Spectral gap of a quantum graph with ten vertices and ten wires

The wires are DE, EG of length 1; AB, BC, CI of length 2; AD, AH, BE, CF, DJ of length 4. The Hamiltonian is −d²/dx², with ψ continuous and outgoing slopes that add up to zero at each vertex, so λ₁ = 0. Bound the gap λ₂. How far does it fall when a wire is cut at its midpoint?

Bounds are rounded outwards (lower ones down, upper ones up). Percentages and ratios come from the printed bounds.

Cutting AH, BC, CF, CI, DJ or EG disconnects the graph, so rearrangement compares it only with an interval of the same length 28 (Nicaise): λ₂ ≥ π²/784 ≥ 0.0125.

From above, take ψ linear on each wire, with A = −1, B = 1, C = 5, D = −4, E = −3, F = 8, G = −3, H = −2, I = 6, J = −6.

wire | ℓ | ∫ψ′² | ∫ψ | ∫ψ²
AB | 2 | 2 | 0 | 2/3
AD | 4 | 9/4 | −10 | 28
AH | 4 | 1/4 | −6 | 28/3
BC | 2 | 8 | 6 | 62/3
BE | 4 | 4 | −4 | 28/3
CF | 4 | 9/4 | 26 | 172
CI | 2 | 1/2 | 11 | 182/3
DE | 1 | 1 | −7/2 | 37/3
DJ | 4 | 1 | −20 | 304/3
EG | 1 | 0 | −3 | 9
all | 28 | 85/4 | −7/2 | 1270/3

With its mean removed, λ₂ ≤ (85/4)/(1270/3 − (−7/2)²/28) = 1020/20299 ≤ 0.05025.

On all such functions, ∫ψ′² − 0.048∫ψ² has the diagonal (0.84, 1.122, 1.122, 1.356, 2.154, 0.186, 0.984, 0.186, 0.468, 0.186) and the off-diagonals −1.008 for ℓ = 1, −0.516 for ℓ = 2 and −0.282 for ℓ = 4. Of its pivots 0.840, 0.805, 0.791, 1.21, 1.02, 0.074, −0.140, 0.575, 0.189, 0.017, one is negative, so these functions' gap exceeds 0.048. The rest of a general ψ vanishes at the vertices, adds its energy without a cross term, and costs at least π²/16. By Cauchy–Schwarz, 1/λ₂ ≤ 1/0.048 + 16/π², so λ₂ ≥ 0.04453. Dividing the wires into equal elements, the same two arguments give:

length | nodes | lower | upper | width/upper | time
1 | 28 | 0.04692 | 0.04716 | 0.51% | 3 ms
1/2 | 56 | 0.046956 | 0.047012 | 0.12% | 5 ms
1/4 | 112 | 0.046963 | 0.046978 | 0.032% | 10 ms
1/8 | 224 | 0.0469653 | 0.0469690 | 0.0079% | 50 ms

On a wire of length ℓ, a solution of energy k² is fixed by its end values, which allows an exact count. The number of levels below k² is Σ⌊kℓ/π⌋ plus the number of negative Gaussian pivots of the vertex matrix with diagonal Σ cot kℓ and off-diagonals −1/sin kℓ.

Here every kℓ is below π, so only the pivots count.

k | pivots, A to J | count
0.21671 | 3.86, 3.70, 3.64, 5.54, 4.66, 0.321, −0.805, 2.36, 0.791, 0.00019 | 1
0.21672 | 3.86, 3.70, 3.64, 5.54, 4.66, 0.321, −0.806, 2.36, 0.791, −0.00010 | 2

The count alone gives 0.0469632 ≤ λ₂ ≤ 0.0469676, and its lower bound is 3.8 times the first one. The elements' best lower bound is sharper, so in all 0.0469653 ≤ λ₂ ≤ 0.0469676.

A cut only removes a constraint, so it cannot raise λ₂. The same count is repeated for each wire that lies on a loop.

cut | trial ψ at its vertices | new λ₂ ≥ | new λ₂ ≤ | change of midpoint
BE | 1, −3 | 0.026000 | 0.026001 | −45%
AD | −1, −4 | 0.029195 | 0.029197 | −38%
AB | −1, 1 | 0.021394 | 0.021396 | −54%
DE | −4, −3 | 0.030402 | 0.030403 | −35%

Among these, the largest fall is 54%, for AB.